Order of two Bloch levels at k = (1/2, 1/2, 0) in a base-centred orthorhombic lattice with space group Cmm2

A particle in the infinite continuum has H = −∇² + V, with

V = 0.6 C₁ − 0.5 C₂ + 0.8 C₃
C₁ = cos z
C₂ = sin z
C₃ = cos x cos y sin z

The coordinates are the phases bᵢ·r of the conventional cell's reciprocal basis, so ∇² = ∂x² + 1.5∂y² + 2∂z², with energies in units of ħ²b₁²/2m. Reciprocal vectors G = (h, j, l) have integer entries with h + j even, and |G|² = h² + 1.5j² + 2l².

At Bloch vector k = (1/2, 1/2, 0), sector A is even under (x, y, z) → (−x, −y, z). Sector B is odd under (−x, −y, z). Bound their lowest levels, E_A and E_B, and Δ = E_B − E_A.

Bounds are rounded outwards (lower ones down, upper ones up), and each term in a sum's upper bound is rounded up. Percentages and bounds on Δ come from the printed numbers.

Term by term V ≥ −(0.6×1 + 0.5×1 + 0.8×1) = −1.9, and subdividing the cell proves V ≥ v = −1.44.

Sector A has symmetrized waves of kinetic energy 0.625, 2.625, 2.625, …, of which six are needed.

function | kinetic energy t | mean square
f₁ = cos(x/2 + y/2) | 0.625 | 1/2
f₂ = cos(x/2 + y/2) cos z | 2.625 | 1/4
f₃ = cos(x/2 + y/2) sin z | 2.625 | 1/4
f₄ = cos(3x/2 − y/2) sin z | 4.625 | 1/4
f₅ = cos(x/2 − 3y/2) sin z | 5.625 | 1/4
f₆ = cos(3x/2 + 3y/2) sin z | 7.625 | 1/4

C₁f₁ = f₂
C₂f₁ = f₃
C₃f₁ = (1/4) f₃ + (1/4) f₄ + (1/4) f₅ + (1/4) f₆
Vf₁ = 0.6 f₂ − 0.3 f₃ + 0.2 f₄ + 0.2 f₅ + 0.2 f₆

So f₁ has energy θ = 0.625, and squared couplings (after normalization) w₂ = 0.6²/2 = 0.18, w₃ = 0.3²/2 = 0.045, w₄ = 0.2²/2 = 0.02, w₅ = 0.2²/2 = 0.02 and w₆ = 0.2²/2 = 0.02. Orthogonal to f₁, H ≥ t + v ≥ 2.625 − 1.44 = 1.185. By the Schur complement, any E below 1.185 with Σ w/(t + v − E) ≤ θ − E is a lower bound. At E = 0.34 the sum is 0.225/0.845 + 0.02/2.845 + 0.02/3.845 + 0.02/5.845 ≤ 0.267 + 0.008 + 0.006 + 0.004 = 0.285, and θ − E = 0.285, so E_A ≥ 0.34. Temple's inequality, with variance Σw = 0.285 and the second level at least 1.185, gives 0.625 − 0.285/0.56 ≥ 0.11. V averages 0 in f₂, so f₁ + u f₂ has energy (0.625 + 0.6 u + 1.3125 u²)/(1 + 0.5 u²), and u = −0.29 gives E_A ≤ 0.54.

Sector B starts at t = 0.625, 2.625, 2.625, …, of which six are needed.

function | t | mean square
g₁ = sin(x/2 + y/2) | 0.625 | 1/2
g₂ = sin(x/2 + y/2) sin z | 2.625 | 1/4
g₃ = sin(x/2 + y/2) cos z | 2.625 | 1/4
g₄ = sin(3x/2 − y/2) sin z | 4.625 | 1/4
g₅ = sin(x/2 − 3y/2) sin z | 5.625 | 1/4
g₆ = sin(3x/2 + 3y/2) sin z | 7.625 | 1/4

C₁g₁ = g₃
C₂g₁ = g₂
C₃g₁ = −(1/4) g₂ + (1/4) g₄ − (1/4) g₅ + (1/4) g₆
Vg₁ = −0.7 g₂ + 0.6 g₃ + 0.2 g₄ − 0.2 g₅ + 0.2 g₆

Here θ = 0.625, and w₂ = 0.7²/2 = 0.245, w₃ = 0.6²/2 = 0.18, w₄ = 0.2²/2 = 0.02, w₅ = 0.2²/2 = 0.02 and w₆ = 0.2²/2 = 0.02. E must stay below 2.625 − 1.44 = 1.185. At E = 0.18 the sum is 0.425/1.005 + 0.02/3.005 + 0.02/4.005 + 0.02/6.005 ≤ 0.423 + 0.007 + 0.005 + 0.004 = 0.439, and θ − E = 0.445, so E_B ≥ 0.18. Temple's inequality, with variance Σw = 0.485, gives 0.625 − 0.485/0.56 ≥ −0.25. V averages 0 in g₂, so g₁ + u g₂ has energy (0.625 − 0.7 u + 1.3125 u²)/(1 + 0.5 u²), and u = 0.33 gives E_B ≤ 0.51.

So far −0.36 ≤ Δ ≤ 0.17, which leaves the order open. Now let P project on a sector's n functions of least kinetic energy, listed above or not. Ritz's upper bound ignores the rest. Schur's lower bound keeps the couplings to them, but lowers V to −1.44 among them. Aronszajn's lowers W = V + 1.44 ≥ 0 to WP(PWP)⁻¹PW, and also bounds the second level, which Temple's inequality needs.

sector | n | Ritz (upper) | Schur | Aronszajn | Temple | (upper − best lower)/splitting | time
A | 1 | 0.63 | 0.34 | 0.37 | 0.11 | 290% | 4 ms
A | 4 | 0.519 | 0.501 | 0.501 | 0.478 | 20% | 4 ms
A | 10 | 0.5095 | 0.5050 | 0.5051 | 0.4951 | 4.9% | 4 ms
A | 28 | 0.505943 | 0.505860 | 0.505861 | 0.505424 | 0.091% | 6 ms
A | 63 | 0.50586956 | 0.50586918 | 0.50586919 | 0.50586525 | 0.00041% | 11 ms
B | 1 | 0.63 | 0.18 | 0.26 | −0.25 | 413% | 3 ms
B | 4 | 0.431 | 0.411 | 0.412 | 0.385 | 21% | 2 ms
B | 10 | 0.4216 | 0.4151 | 0.4153 | 0.4006 | 7.0% | 3 ms
B | 28 | 0.41637 | 0.41623 | 0.41624 | 0.41560 | 0.15% | 4 ms
B | 63 | 0.41625205 | 0.41625145 | 0.41625146 | 0.41624538 | 0.00066% | 8 ms

Hence −0.08961810 ≤ Δ ≤ −0.08961714, and B is lower. The table's percentages take the splitting as 0.08961762. Among all the levels at this k (uncertified), E_A is band 2 and E_B is band 1.

First-order perturbation theory gives Δ = 0, missing the splitting. Second order gives 0.625 − 0.225/2 − 0.02/4 − 0.02/5 − 0.02/7 ≈ 0.50064 for A, which is provably too low, by about 5.8% of |Δ|. For B it gives 0.625 − 0.425/2 − 0.02/4 − 0.02/5 − 0.02/7 ≈ 0.40064, which is provably too low, by about 17% of |Δ|.

Against E_B ≈ 0.41625, at n = 10 the Ritz value, 0.42156, is 0.00531 too high and the Schur bound, 0.41512, is 0.00113 too low. The omitted part of the state has mean kinetic energy 8.3 and mean potential −0.1 (uncertified), where the bound assumes −1.44. Giving every omitted function the least of their kinetic energies, 6.625, makes the Schur bound 0.41280, which multiplies its error by 3.1. Using the floor −1.9 instead makes the Schur bound 0.41462, which multiplies its error by 1.4.